Is there a gap in a qutrit chain with the move 10 ↔ 20?

Each site of an infinite chain has the states |0⟩, |1⟩, |2⟩, and H = Σhᵢ, where hᵢ acts on 2 consecutive sites as P₁ + 2P₂, with orthogonal projectors on
P₁: |10⟩ − 2|20⟩
P₂: |22⟩
Bound Δ, the infimum of the positive spectrum over all finite defects and domain walls between zero-energy states.

All bounds are rounded outwards (lower ones down, upper ones up). The percentage width comes from the printed bounds.

The moves conserve the count N(1) + N(2). Up to period 3, the repeating patterns on which no term acts are 0, 1, 12 and 112.

Upper bounds. H maps a finite defect in such patterns only to other shapes and positions of it, and any positive level among these is at least Δ. A search of thousands of defects for low levels gave these examples:
- …000 221 000… and …000 222 000… form a closed class, which stays in place. On it 5H = [[11,−2], [−2,24]]. Here the lowest level is (35 − √185)/10 ≤ 2.140.
- …111 000… and …111 2 000… form a closed class, which stays in place. On it 5H = [[1,−2], [−2,4]]. Here there is 1 zero mode, and the next level is 1.
- …000 21 000… and …000 22 000… form a closed class, which stays in place. On it 5H = [[1,−2], [−2,14]]. Here the lowest level is (15 − √185)/10 ≤ 0.139853.

On 3 sites, h₁+h₂ splits the strings on which it acts into connected classes:
010 020 (and 4 more with this spectrum): [[1,−2], [−2,4]]/5, eigenvalues 0, 1
022 (and 2 more with this spectrum): 2
210 220: [[1,−2], [−2,14]]/5, characteristic polynomial 5x² − 15x + 2, eigenvalues (15 − √185)/10, (15 + √185)/10
222: 4

A short certificate, checked exactly, is M = {h₁,h₂} + ΣᵢΣ_P aᵢ(P) g(P) Pᵢ ≥ 0, where h = Σg(P) P:
projector | g | a₁, a₂ | g − Σa
P₁ | 1 | 0.01, 0.87 | 0.12
P₂ | 2 | 1.85, 0.03 | 0.12
The anticommutators have total weight 1 at distance 1, as in H², and farther terms commute and have products ≥ 0. So the translates of M add up to at most H² − 0.12H, and Δ ≥ 0.12. On each class of connected states on which a term acts, M is
010 020 (and 1 more with this spectrum): [[87,−174], [−174,348]]/500, eigenvalues 0, 87/100
022 (and 1 more with this spectrum): 3/50
100 200 (and 2 more with this spectrum): [[1,−2], [−2,4]]/500, eigenvalues 0, 1/100
210 220: [[87,−574], [−574,3798]]/500, characteristic polynomial 5000x² − 38850x + 19, eigenvalues 0.000489, 7.77
221: 37/10
222: 294/25

Lower bounds. Let εₘ be the least nonzero level of m consecutive terms with open ends. Terms more than 1 apart commute, so their products are ≥ 0, and ‖h‖ ≤ 2. Squaring the block and adding its translates, as Knabe did, then gives Δ ≥ (mεₘ − 2)/(m − 1), which no length below makes positive. More flexibly, a semidefinite program makes Σᵢⱼhᵢhⱼ/(m − |i − j|) − γΣhᵢ/m + Y⊗1 − 1⊗Y ≥ 0 on the block, where Y acts on the excited states of m − 1 terms, within each class of strings that they connect. Over all translates Y cancels and only distant products are missing, so H² ≥ γH and Δ ≥ γ.
m | largest matrix | εₘ ≥ | in the class of | unknowns in Y | γ | seconds
2 | 2 | 0.1398 | 210 | 2 | 0.139852 | 0.03
3 | 4 | 0.1398 | 0210 | – | not run | 0.01
4 | 4 | 0.1398 | 00210 | – | not run | 0.04
5 | 8 | 0.1398 | 000210 | – | not run | 0.07
6 | 8 | 0.1398 | 0000210 | – | not run | 0.2
7 | 16 | 0.1398 | 00000210 | – | not run | 0.5

What mattered at m = 2. Each version of that inequality is limited by a worst block state (uncertified), whose products at distance 0, 1, … add up to about the best γ, in units of its energy. With Y = 0 it has 40, 60% of its energy on successive terms, whereas Y forces equal shares.
version | % of its energy in the leading parts of h | products by distance | γ
Y = 0 | P₁: 60, P₂: 40 | 1.403, −2.482 | none
full | P₁: 68, P₂: 32 | 1.316, −1.176 | 0.139852

So 0.139852 ≤ Δ ≤ 0.139853, a width of under 0.001% of the upper bound.